Delsarte–Yudin bounds for 29 pure states on ℂP² with the flat-topped repulsion exp(−(r/0.7)⁴)

N = 29 pure states of a system with 3 levels act as classical particles. Unit vectors x and y have the distance r = √(1 − |⟨x,y⟩|²). The energy E sums exp(−(r/0.7)⁴) over all 406 pairs, and E₀ is its minimum. Particles may coincide.

Bounds are rounded outwards (lower ones down, upper ones up). Gaps and the slack on the trial come from the printed bounds.

Write exp(−(r/0.7)⁴) as f(t), with t = |⟨x,y⟩|². The zonal polynomials of ℂP² are P₁ = (3t − 1)/2, P₂ = (10t² − 8t + 1)/3, P₃ = (35t³ − 45t² + 15t − 1)/4, P₄ = (126t⁴ − 224t³ + 126t² − 24t + 1)/5, P₅ = (462t⁵ − 1050t⁴ + 840t³ − 280t² + 35t − 1)/6, … By the addition theorem, each structure factor S_k = 1 + (2/29) Σ_pairs P_k(t) is a sum of squares. For h = Σ c_k P_k,
E = 420.5 c₀ − 14.5 h(1) + Σ_pairs (f − h) + 14.5 Σ_(k≥1) c_k S_k,
so E₀ ≥ 420.5 c₀ − 14.5 h(1) if h ≤ f and c₁, c₂, … ≥ 0. Numerically f = 0.236 + 0.689 P₁ + 0.340 P₂ − 0.137 P₃ − 0.138 P₄ − 0.0113 P₅ + 0.0168 P₆ + … The negative P₃ term rules out h = f.

Linear programs find h, and interval arithmetic proves h ≤ f. The dual optimum (uncertified) gives a particle w partners at each contact point t, and its first negative S_k shows the least degree worth trying next.
degree | t (w) with w ≥ 0.01 | f(t) | lower bound | next S_k ≤ −0.002 (k ≤ 20) | seconds
1 | 0.31 (28) | 0.138 | 55.7 | S₂ = −3.8 | 0.03
2 | 0.25 (25.8), 1 (2.2) | 0.096, 1 | 68.127 | – | 0.04

The best of 300 descents puts the particles on 9 sites, to within r = 0.02: 2 sites holding 4 and 7 sites holding 3. Between sites t runs from 0.226 to 0.274. Its S_k start 0.020, 0.10, 6.4, 2.6, 2.1, 4.6. Its verified energy gives 68.127 ≤ E₀ ≤ 68.681. Random positions average 95.97, so the correlation energy (the amount that the upper bound saves) is 27.29. Relative to the correlation energy, the gap is 48% at degree 1 and 2.0% at 2.

A short certificate is exactly
h = 0.1964 + 0.561 P₁ + 0.242 P₂,
with h ≤ f proved on 10 subintervals. It has h(1) = 0.9994 against f(1) = 1, so E₀ ≥ 68.094. Its slack on the trial is 0.587. From unrounded values, the S_k supply 87.8% of that, including S₁ (27.5%) and S₂ (60.3%). The table shares out the rest, assigning the trial's pairs to the nearest local minimum of f − h.
t | P₁, P₂ | f | h | pairs | share of slack
0.25 | −0.125, −0.125 | 0.0961 | 0.0960 | 373 | 8.8%
1 | 1, 1 | 1.0000 | 0.9994 | 33 | 3.4%

The same h gives E₀ ≥ 0.0982N² − 0.4997N for every N.
N | lower | trial's sites × occupancy | upper
27 | 58.0959 | 9×3 | 58.1238
28 | 62.997 | 1×4 + 8×3 | 63.347
29 | 68.094 | 2×4 + 7×3 | 68.681
30 | 73.389 | 3×4 + 6×3 | 74.127
31 | 78.879 | 4×4 + 5×3 | 79.693

Must particles come close? If all pairs have r ≥ r₀, h ≤ f is only needed there, and degree 20 gives E ≥ 68.150 for r₀ = 0.02, E ≥ 68.273 for r₀ = 0.05 and E ≥ 68.710 for r₀ = 0.1. The last exceeds the upper bound, so every ground state has a pair with r < 0.1.